Weighted clusters for the spin-1 bilinear-biquadratic model on a five-coordinated tetragonal net, J = (0.4, 0.3, 1), b = 1.5

Spins 1 sit on an infinite five-coordinated tetragonal net. Its 3D cell has eight sites (A1 to A8), and A2(1,1,0) is A2 shifted by (1,1,0) cells. Each cell's 20 bonds form three symmetry classes:
class 1, J₁ = 0.4: A1–A3, A1–A8, A2–A4, A2–A6, A3–A7, A4–A5, A5–A6, A7–A8 (making squares)
class 2, J₂ = 0.3: A1–A2, A1–A2(1,1,0), A3–A4(1,0,1), A3–A4(0,1,1), A5–A7, A5–A7(−1,−1,0), A6–A8(−1,0,−1), A6–A8(0,−1,−1) (making chains)
class 3, J₃ = 1: A1–A7(1,0,0), A2–A5(1,0,0), A3–A8(0,1,0), A4–A6(0,1,0) (making dimers)
H = Σ J [Sᵢ·Sⱼ + b (Sᵢ·Sⱼ)²] counts each bond once, with b = 1.5 and ħ = 1. Bound the ground-state energy per site, e.

Bounds are rounded outwards (lower ones down, upper ones up). Unless stated otherwise, gaps and percentages come from the printed numbers.

Let c₁, c₂, c₃ be the means of ⟨S·S⟩ over each class and q₁, q₂, q₃ those of ⟨(S·S)²⟩ over each class. Then e = 0.4 c₁ + 0.3 c₂ + 0.5 c₃ + 0.6 q₁ + 0.45 q₂ + 0.75 q₃. One bond has S·S = −2, −1, 1 at total spin 0, 1, 2, with levels 1.6, 0.2, 1 in class 1; 1.2, 0.15, 0.75 in class 2; 4, 0.5, 2.5 in class 3. Term by term, e ≥ 0.2 + 0.15 + (1/2) × 0.5 = 0.6000.

Any state bounds e from above. These repeat a unit along the given cell vectors, perhaps with commuting or disjoint gates on top, so that interval arithmetic can evaluate them on the infinite lattice.
optimized unit | repeated by | e ≤
16 unentangled spins | (1,1,0) (1,−1,0) (0,0,1) | 1.8 + 10⁻⁶
two 10-site and one 4-site cluster | (1,0,0) (0,3,0) (0,0,1) | 1.4768
two 10-site and one 4-site cluster joined by six 3-site and three 2-site gates | (1,0,0) (0,3,0) (0,0,1) | 1.4538

For Anderson's cluster bound, spread one cell's total couplings, 3.2 for c₁, 2.4 for c₂, 4 for c₃, 4.8 for q₁, 3.6 for q₂ and 6 for q₃, over the matching terms in a cluster, to make an operator W. Averaged over its symmetry copies, ⟨W⟩ = 8e in the ground state, so e ≥ λ/8 for its lowest eigenvalue λ. The weights can be tuned, and other terms added with weights that cancel over equivalent places, since neither changes that average. These are five of 38 clusters tried with tuned weights, each the best trade-off of bound and simplicity in its size range, except IV, picked as a weaker contrast:
I, A1 with four of its five neighbours: A1, A7(1,0,0), A3, A8, A2(1,1,0)
II, A1 with four of its five neighbours and one further site: A1, A7(1,0,0), A3, A8, A2, A5(1,0,0)
III, A1 with its five neighbours and two further sites: A1, A7(1,0,0), A3, A8, A2(1,1,0), A2, A5(1,0,0), A3(1,0,0)
IV, a hexagon with two of its 16 neighbours: A1, A2, A6, A5, A7, A3, A1(−1,0,0), A5(1,0,0)
V, a class-3 bond with its eight neighbours: A1, A7(1,0,0), A5(1,0,0), A2(1,1,0), A2, A5(2,1,0), A8, A3(1,0,0), A3, A8(1,0,0)

The table has certified lower bounds on e, with the number of free weights in brackets. The gap is from a row's best bound to the best trial state's energy, relative to 0.9462, that state's depth below the infinite-temperature energy 2.4.
cluster | sites | bonds by class | equal weights | tuned weights | added pair terms | added four-site terms | gap | seconds
I | 5 | 2+1+1 | 1.0514 | 1.0514 (2) | none free | none free | 43% | <0.1
II | 6 | 2+2+2 | 1.1203 | 1.1856 (6) | none free | none free | 28% | 0.2
III | 8 | 3+3+2 | 1.1916 | 1.2290 (10) | 1.2379 (18) | 1.2392 (36) | 23% | 4
IV | 8 | 4+2+2 | 0.9905 | 1.0031 (2) | none free | none free | 48% | 0.5
V | 10 | 4+4+3 | 1.1793 | 1.2737 (6) | 1.2918 (8) | not run | 17% | 27
On V, tuned weights close 34% of the gap from 1.1793 and added pair terms 6.6%. The 6 sites of II beat the 8 of IV by 0.1825.

Number the sites of V from 1 to 10. Each row's terms share its weight evenly.
for | terms | equal weight | mean in a ground state of that W | tuned weight
c₁ | 1–7, 2–8 | 1.6 | −0.824 | 1.6
c₁ | 1–9, 2–10 | 1.6 | −0.824 | 1.6
c₂ | 1–4, 2–3 | 1.2 | −0.114 | 1.2
c₂ | 1–5, 2–6 | 1.2 | −0.114 | 1.2
c₃ | 1–2 | 4/3 | −0.282 | 3.6
c₃ | 3–5, 4–6 | 8/3 | −0.952 | 0.4
q₁ | 1–7, 2–8 | 2.4 | 1.013 | 2.4
q₁ | 1–9, 2–10 | 2.4 | 1.013 | 2.4
q₂ | 1–4, 2–3 | 1.8 | 1.152 | 1.8
q₂ | 1–5, 2–6 | 1.8 | 1.152 | 1.8
q₃ | 1–2 | 2 | 1.121 | 5.3
q₃ | 3–5, 4–6 | 4 | 1.002 | 0.7
Equal weights let c₃ be −0.952 on 3–5 but −0.282 on the equivalent 1–2. Tuning gives these two terms the weights 0.20 and 3.6, and both means become −0.912 in a mixture of the tuned W's lowest states. For total Sᶻ = 0, 1, 2, 3, 4, W's lowest levels are 10.1898, 10.2225, 10.2366, 10.3073, 10.4535, and no other sector goes below the least of them. With these rounded weights, interval Cholesky factorization proves W ≥ 10.1897, so e ≥ 1.2737.

That optimum still tells apart operators that the lattice makes equivalent. Added terms equalize the sets (a) and (b) in turn.
set | added terms | mean just before its turn | weight
(a) | (S·S)² on 3–4 | 1.341 | −0.26
(a) | (S·S)² on 9–10 | 2.263 | 0.26
(b) | S·S on 3–4 | −0.420 | −0.22
(b) | S·S on 9–10 | 0.051 | 0.22
The twelve earlier weights are now 1.55, 1.65, 1.19, 1.21, 3.49, 0.51, 2.07, 2.73, 1.68, 1.92, 4.94, 1.06. With this rounding, W ≥ 10.3329, so e ≥ 1.2916, a gain of 0.0179. With unrounded weights, the two steps bring 48% and 52% of the gain. The table's 1.2918 comes from a separate certificate, with the weights tuned to seven decimals.

The best lower bound is the table's entry for V with added pair terms, whose certificate isn't printed. So 1.2918 ≤ e ≤ 1.4538, which is 0.3462 to 0.5082 below the unentangled state's 1.8.
uncertified mean | optimum of cluster V | best trial state | difference × coefficient in e
c₁ | −0.3780 | −0.1291 | 0.0996
c₂ | −0.1059 | −0.0680 | 0.0114
c₃ | −0.8594 | −0.8248 | 0.0173
q₁ | 1.0311 | 1.0886 | 0.0345
q₂ | 1.1789 | 1.1801 | 0.0005
q₃ | 1.0071 | 1.0054 | −0.0013
The last column adds up to 0.1620, which is cluster V's gap.

Retuning cluster III, without added terms, at other values of b gives these bounds, beside some of its uncertified means:
b | e ≥ | q₁ | q₂ | q₃
0 | −1.5022 | 2.11 | 2.00 | 2.73
0.5 | −0.1812 | 1.80 | 1.82 | 1.68
1 | 0.5926 | 1.14 | 1.23 | 1.02
2 | 1.8516 | 1.01 | 1.11 | 1.00
2.5 | 2.4688 | 1.01 | 1.09 | 1.00
3.5 | 3.6937 | 1.01 | 1.06 | 1.00
Used as a trial state at another b, the original ground state has energy e + (0.4 q₁ + 0.3 q₂ + 0.5 q₃)(b − 1.5), which can't be below that row's bound. Since e ≤ 1.4538, b = 0.5 gives 0.4 q₁ + 0.3 q₂ + 0.5 q₃ ≤ (−0.1812 − 1.4538)/(−1) ≤ 1.635.